Lowest level of a quantum-well structure with 200 meV barriers

In this cross-section the outer rectangles reach to infinity. The inner columns are 5, 4 and 5 nm wide, and the inner rows, from the top, 4, 6 and 5 nm high.

  1    2    3   [4]   5
  6   [7]   8   [9]  10
 11  [12] [13] [14]  15
 16  [17] [18]  19   20
 21   22   23   24   25

Brackets mark the well material, with V = 0 and effective mass m = 0.2. Elsewhere V = 200 meV and m = 0.22. Bound the lowest level E of −∇·c∇ + V in the plane, where c = (38.1/m) meV·nm², and its binding energy below the continuum of the quantum wells. Where is the coarse lower bound's slack?

Bounds, including those on the binding energy, are rounded outwards (lower ones down, upper ones up). Gaps and binding energies come from the printed bounds.

In meV and nm, c = 190.5 in the well and 173.2 outside. Motion along any one column or row costs at least that line's one-dimensional lowest level ε.

line | well widths | ε ≥
column 1, 6, 11, 16, 21 | no well | 200
column 2, 7, 12, 17, 22 | 15 nm | 6.4
column 3, 8, 13, 18, 23 | 11 nm | 11
column 4, 9, 14, 19, 24 | unbounded | 0
column 5, 10, 15, 20, 25 | no well | 200
row 1, 2, 3, 4, 5 | 5 nm | 37.2
row 6, 7, 8, 9, 10 | 5 nm and 5 nm | 36.8
row 11, 12, 13, 14, 15 | 14 nm | 7.2
row 16, 17, 18, 19, 20 | 9 nm | 15.3
row 21, 22, 23, 24, 25 | no well | 200

The outermost lines put the continuum's edge between 37.2615 and 37.2616. With ε as the potential along the other axis, and the smaller c throughout, the adiabatic bound is E ≥ 13.2 by columns and 17.5 by rows. Hard walls around a 9×11 nm rectangle give E ≤ 190.5×202π²/9801 ≤ 38.8, too high to show binding.

Hersch's method gives each shared border its own number p, and adds p∫ψ² over that border to the energy on one side and −p∫ψ² on the other, which changes nothing in total. Each rectangle then separates into intervals with these Robin coefficients at their ends (c∂ψ/∂n + pψ = 0), and E is at least the lowest rectangle's level. The table gives each interval's two coefficients and its ground state, with rounded constants and coordinates measured within the rectangle, and adds up the exact levels, each rounded down.

rectangle | x ends: ground state | y ends: ground state | level ≥
1 | (open, −116): exp(0.670x) | (−132, open): exp(−0.762y) | 200 − 77.7 − 100.7 = 21.6
2 | (116, 148): sin(0.424(5−x) + 0.46) | (−190, open): exp(−1.10y) | 200 + 31.0 − 208.5 = 22.5
3 | (−148, −172): cosh(1.00x − 1.3) | (−32, open): exp(−0.185y) | 200 − 173.8 − 6.0 = 20.2
4 | (172, 168): sin(0.444x + 0.46) | (−56, open): exp(−0.294y) | 37.5 − 16.5 = 21.0
5 | (−168, open): exp(−0.970x) | (−54, open): exp(−0.312y) | 200 − 163.0 − 16.9 = 20.1
6 | (open, −176): exp(1.02x) | (−28, 132): sin(0.122(4−y) + 0.16) | 200 − 178.9 + 2.5 = 23.6
7 | (176, 92): sin(0.406x + 0.41) | (−54, 190): sinh(0.234(4−y) + 0.24) | 31.3 − 10.5 = 20.8
8 | (−92, −94): cosh(0.631x − 1.2) | (−138, 32): cosh(0.799(4−y) + 0.24) | 200 − 69.0 − 110.5 = 20.5
9 | (94, 178): sin(0.408(5−x) + 0.41) | (−48, 56): sinh(0.246(4−y) + 1.2) | 31.6 − 11.6 = 20.0
10 | (−178, open): exp(−1.03x) | (−12, 54): sin(0.171(4−y) + 0.50) | 200 − 183.0 + 5.0 = 22.0
11 | (open, −178): exp(1.03x) | (8, 28): cos(0.171y − 0.26) | 200 − 183.0 + 5.0 = 22.0
12 | (178, −2): sin(0.253x + 0.26) | (12, 54): cos(0.206y − 0.30) | 12.1 + 8.1 = 20.2
13 | (2, 24): cos(0.173x − 0.061) | (26, 138): sin(0.277(6−y) + 0.37) | 5.6 + 14.6 = 20.2
14 | (−24, 182): sin(0.137(5−x) + 0.14) | (112, 48): sin(0.300y + 0.47) | 3.5 + 17.1 = 20.6
15 | (−182, open): exp(−1.05x) | (168, 12): sin(0.261y + 0.26) | 200 − 191.3 + 11.8 = 20.5
16 | (open, −180): exp(1.04x) | (122, −8): sin(0.213y + 0.29) | 200 − 187.1 + 7.8 = 20.7
17 | (180, −4): sin(0.246x + 0.25) | (182, −12): sin(0.213y + 0.22) | 11.5 + 8.6 = 20.1
18 | (4, 136): sin(0.308(4−x) + 0.41) | (182, −26): sin(0.118y + 0.12) | 18.0 + 2.6 = 20.6
19 | (−136, 54): cosh(0.786(5−x) + 0.42) | (66, −112): cosh(0.647y + 0.68) | 200 − 106.9 − 72.6 = 20.5
20 | (−54, open): exp(−0.312x) | (88, −168): cosh(0.970y + 0.58) | 200 − 16.9 − 163.0 = 20.1
21 | (open, −126): exp(0.728x) | (open, −122): exp(0.704y) | 200 − 91.7 − 86.0 = 22.3
22 | (126, 4): sin(0.262x + 0.35) | (open, −182): exp(1.05y) | 200 + 11.9 − 191.3 = 20.6
23 | (−4, 162): sin(0.297(4−x) + 0.31) | (open, −182): exp(1.05y) | 200 + 15.2 − 191.3 = 23.9
24 | (−162, 152): cosh(0.935(5−x) + 1.7) | (open, −66): exp(0.381y) | 200 − 151.6 − 25.2 = 23.2
25 | (−152, open): exp(−0.878x) | (open, −88): exp(0.508y) | 200 − 133.5 − 44.8 = 21.7

Hence E ≥ 20.0, set by rectangle 9. Subdividing tightens this. Each row below uses the optimal p on its grid for the lower bound, and Rayleigh–Ritz with piecewise biquadratic functions for the upper one. Those end in exponential tails.

parts per inner side | per open side | numbers p | lower | upper | gap/binding | time
1 | 1 | 40 | 20.41 | 21.54 | 7.0% | 9 ms
2 | 2 | 180 | 20.85 | 21.27 | 2.6% | 20 ms
4 | 4 | 760 | 21.08 | 21.20 | 0.75% | 70 ms
8 | 8 | 3120 | 21.158 | 21.187 | 0.18% | 0.4 s
16 | 17 | 13284 | 21.1784 | 21.1854 | 0.044% | 2.9 s

It binds by 16.0761 to 16.0832 meV (the table divides by the first), where the adiabatic bound allows 19.8 and the certificate 17.3.

With undivided rectangles, the best p makes all 25 levels equal, and their Lagrange multipliers act as probabilities. On the best trial state the 25 inequalities have a total slack of 21.1854 − 20.41 ≈ 0.78. The shares, uncertified, are:

rectangle | multiplier | trial probability | slack
13 | 30.5% | 30.3% | 24.5%
12 | 25.3% | 27.6% | 7.0%
17 | 12.6% | 13.3% | 1.1%
18 | 12.0% | 11.9% | 7.6%
14 | 12.2% | 10.5% | 25.7%
7 | 2.5% | 2.3% | 5.5%
9 | 2.7% | 1.7% | 5.9%
8 | 0.6% | 0.7% | 8.3%
19 | 0.4% | 0.6% | 13.3%
the other 16 together | 1.2% | 1.1% | 1.1%